6 + 7 unequal charges on the sphere S² with the logarithmic repulsion −ln r

13 classical particles lie on the unit sphere in ℝ³: 6 of kind A with charge q = 1 and 7 of kind B with charge q = 10. A pair at chord distance r has the energy qq′ times −ln r. Enclose the lowest total energy E₀.

Bounds are rounded outwards (lower ones down, upper ones up). Unless stated otherwise, gaps come from the printed bounds.

With t = x·y = 1 − r²/2, two unit charges have f(t) = −½ ln(2 − 2t). The zonal polynomials of S² are P₁ = t, P₂ = (3t² − 1)/2, P₃ = (5t³ − 3t)/2, P₄ = (35t⁴ − 30t² + 3)/8, … By the addition theorem, Σ_ij z_i z_j P_k(t_ij) ≥ 0 for any weights z.

First take z = q. Then any h = Σ c_k P_k ≤ f with c₁, c₂, … ≥ 0 gives E₀ ≥ [5776c₀ − 706h(1)]/2, as Σq = 76 and Σq² = 706. That is the Delsarte–Yudin problem for M = 2888/353 ≈ 8.181 equal particles. If their low multipoles vanished, a particle's partners would have Σ t^j = M⟨t^j⟩ − 1, with the uniform average ⟨t^j⟩, that is −1, 1.7271, −1, 0.6363, … The best h of degree m touches f at the nodes t of their Gauss or Radau rule, with weights w, and proves 353 Σ w f. The table uses the unrounded t and w.
m | t (w) | f(t) | lower bound
1 | −0.139 (7.18) | −0.4118 | −1044
2 | −1 (1.65), 0.118 (5.53) | −0.6931, −0.2840 | −958.4
3 | −0.720 (2.84), 0.242 (4.34) | −0.6177, −0.2083 | −939.16

A single h touches f at the same t for all pairs, whatever their charges. Instead give pairs of the kinds a and b their own h_ab = c_ab + Σ G_k[a, b] P_k ≤ f. If the matrices G_k are positive semidefinite, each multipole term T_k = ½ Σ_ij q_i q_j G_k[a_i, a_j] P_k(t_ij) is nonnegative, and E is a constant plus Σ_pairs qq′(f − h_ab) + Σ T_k. A certificate of degree 4, checked in interval arithmetic, is
h_AA = −0.25745 + 0.7011 P₁ + 0.3501 P₂ + 0.2607 P₃ + 0.176 P₄
h_AB = −0.23749 + 0.6315 P₁ + 0.2468 P₂ + 0.094 P₃ + 0.0221 P₄
h_BB = −0.26148 + 0.5689 P₁ + 0.174 P₂ + 0.041 P₃ + 0.0028 P₄
The G_k pass an exact positivity test, with determinants 6.4×10⁻⁵, 7.2×10⁻⁶, 0.0019, 4.4×10⁻⁶. The constant is qq′c_ab for each pair, less ½q² Σ_k G_k[a, a] for each particle:
E₀ ≥ 15 × (−0.25745) + 420 × (−0.23749) + 2100 × (−0.26148) − 3 × 1.4879 − 350 × 0.7867 = −932.52425.

Semidefinite programs give the best certificates. The middle columns are the dual optimum's nearest shell with at least 0.05 partners, as t (partners), and are uncertified.
degree | A around A | A around B | B around B | lower bound | seconds
1 | 0.099 (5) | −0.024 (6) | −0.164 (6) | −1043 | 0.08
2 | 0.468 (5) | 0.294 (4.39) | 0.073 (4.69) | −955.6 | 0.1
4 | 0.854 (2.95) | 0.506 (2.94) | 0.164 (3.93) | −932.47 | 0.2
5 | 0.873 (2.3) | 0.52 (2.94) | 0.161 (3.94) | −932.12 | 0.2
6 | 0.889 (1.7) | 0.538 (2.87) | 0.169 (3.82) | −931.33 | 0.3
10 | 0.914 (1.15) | 0.564 (2.62) | 0.172 (3.75) | −930.82 | 0.5
18 | 0.911 (1.21) | 0.565 (2.59) | 0.172 (3.75) | −930.81 | 1.0

The best of 800 numerical descents (point group C3v) has its nearest pairs in these ranges (up to four in a row).
pairs | t (partners) | energy of all such pairs
A around A | 0.93 (1), −0.04 (1), −0.29 (2), −0.43 (1) | −2.549
A around B | 0.59 to 0.53 (2.57), 0.25 to 0.21 (0.86), −0.51 (0.86), −0.67 to −0.68 (1.29) | −111.699
B around B | 0.25 to 0.16 (3.43), −0.41 (0.86), −0.67 (0.86), −0.89 (0.86) | −815.507
So −930.81 ≤ E₀ ≤ −929.75. Relative to the correlation energy (the 440.1 saved over random positions), the gap is 2.1% with a single h of degree 3, and with matrices 26% at degree 1, 5.9% at 2, 0.62% at 4, 0.54% at 5, 0.36% at 6, 0.24% at 10 and 0.24% at 18.

From unrounded values, the last gap comes from f − h on AB pairs (23%), T₃ (20%), T₆ (17%), f − h on BB pairs (13%) and other terms, each no larger (27% in all). In the degree-18 certificate, the top eigenvectors of G₁, G₂, …, times the charges, weight a B 8.8, 6.84, 3.81, 1.08, −0.25, −1.81, −2.39, −1.02 times as much as an A, against the charge ratio 10.